Gap of an XYZ ferromagnet at its factorizing field on the square bilayer

Spins ½ sit on the square bilayer (each site has 4 in-plane bonds and 1 interlayer bond). H sums a term h over the bonds: P + 2Q on in-plane bonds and P + Q on interlayer bonds, where P projects on 3|↑↑⟩ − 5|↓↓⟩ and Q on the singlet. Bound the least nonzero level Δ in the limit of large tori.

All bounds are rounded outwards (lower ones down, upper ones up). The percentage width comes from the printed bounds.

In Pauli matrices, h = 3/4 − (49/68)XX′ − (19/68)YY′ − (1/4)ZZ′ − (2/17)(Z + Z′) on in-plane bonds and h = 1/2 − (8/17)XX′ − (1/34)YY′ − (2/17)(Z + Z′) on interlayer bonds. The two uniform products of |↑⟩ ± (√15/5)|↓⟩ have zero energy, and overlap by 1/4 per site.

Upper bounds. Call one ground state's spin 0 and the orthogonal spin 1. Then h on in-plane bonds gives 01 the energy 49/34 and 11 the energy 2/17, with amplitude −19/34 for 01 ↔ 10 and −√15/17 for 01 ↔ 11; h on interlayer bonds gives 01 the energy 16/17 and 11 the energy 2/17, with amplitude −1/17 for 01 ↔ 10 and −√15/17 for 01 ↔ 11. Waves of a few flips become orthogonal to both ground states on large tori. One flip spread evenly over all sites costs 4 × 15/17 + 1 × 15/17 = 75/17. The normalized uniform waves of one flip, two on in-plane bonds and two on interlayer bonds have the matrix [[75/17,−2√30/17,−√30/17], [−2√30/17,181/17,0], [−√30/17,0,198/17]], whose lowest level gives Δ ≤ 4.34. Bloch waves of all configurations within 1, 2, 3 moves of one flip (7, 39, 247 per cell, 0.1 s) give 4.34, 4.33, 4.32, and 98.2% of the best one's weight is on single flips. Allowing up to 4 moves gains nothing in the first 3 digits.

Lower bounds come from H² ≥ γH. In H², products of disjoint bonds are ≥ 0, and adjacent ones obey {h,h′} ≥ −c(h + h′), with c set by the worse parity sector of three spins:
in-plane then in-plane, on ↓↑↑, ↑↓↑, ↑↑↓, ↓↓↓: h + h′ = [[43,−34,0,−15], [−34,68,−34,0], [0,−34,43,−15], [−15,0,−15,50]]/34, {h,h′} = [[612,−1462,1381,−885], [−1462,2312,−1462,1020], [1381,−1462,612,−885], [−885,1020,−885,1250]]/1156, c = 0.5260 ≤ 0.526
in-plane then interlayer, on ↓↑↑, ↑↓↑, ↑↑↓, ↓↓↓: h + h′ = [[43,−34,0,−15], [−34,51,−17,0], [0,−17,26,−15], [−15,0,−15,50]]/34, {h,h′} = [[612,−884,803,−885], [−884,1156,−731,765], [803,−731,306,−630], [−885,765,−630,1250]]/1156, c = 0.3252 ≤ 0.326
Also h ≤ h² ≤ 2h on in-plane bonds and h² = h on interlayer bonds. So the weakest bonds, the in-plane ones, are left with γ = 1 − 6 × 0.526 − 2 × 0.326 ≈ −2.8, which proves nothing.

Knabe's argument squares the star of bonds at each site, which counts each adjacent pair once and each h² twice. The star of 5 has gap ≥ 0.924. Then the weakest bonds, the in-plane ones, are left with γ = 0.924 + 0.924 − 2 ≈ −0.15, which proves nothing.
The squares of bonds have gap ≥ 1.434 (a root of 289x³ − 3179x² + 9698x − 8224) or ≥ 1.383 (a root of 289x⁴ − 3468x³ + 14322x² − 24344x + 14392). Square each instead, correct the count of h², and pay c for the adjacent pairs left over. Then the weakest bonds, the in-plane ones, are left with γ = 2 × 1.434 + 1 × 1.383 − 4 − 2 × 0.526 ≈ −0.80, which proves nothing.

A semidefinite program instead splits H² − γH, sharing out its nearby products and each P and Q among clusters so that every cluster's operator is ≥ 0:
clusters added | shapes so far | unknown weights | Δ ≥ | seconds
three connected sites | 3 | 8 | fails (≈ −1.9) | 0.02
a site with its neighbours and all their mutual bonds | 4 | 15 | 0.840 | 0.07
loops of 4 sites | 6 | 26 | 2.18 | 0.09
all connected sets of 4 | 16 | 95 | 2.24 | 0.2
all connected sets of 5 | 51 | 533 | 3.19 | 1
two loops with a common bond, up to 7 sites | 55 | 598 | 3.93 | 1
Without the products of disjoint bonds, the last row would give 0.853.

So 3.93 ≤ Δ ≤ 4.32, a width of 9.0% of the upper bound.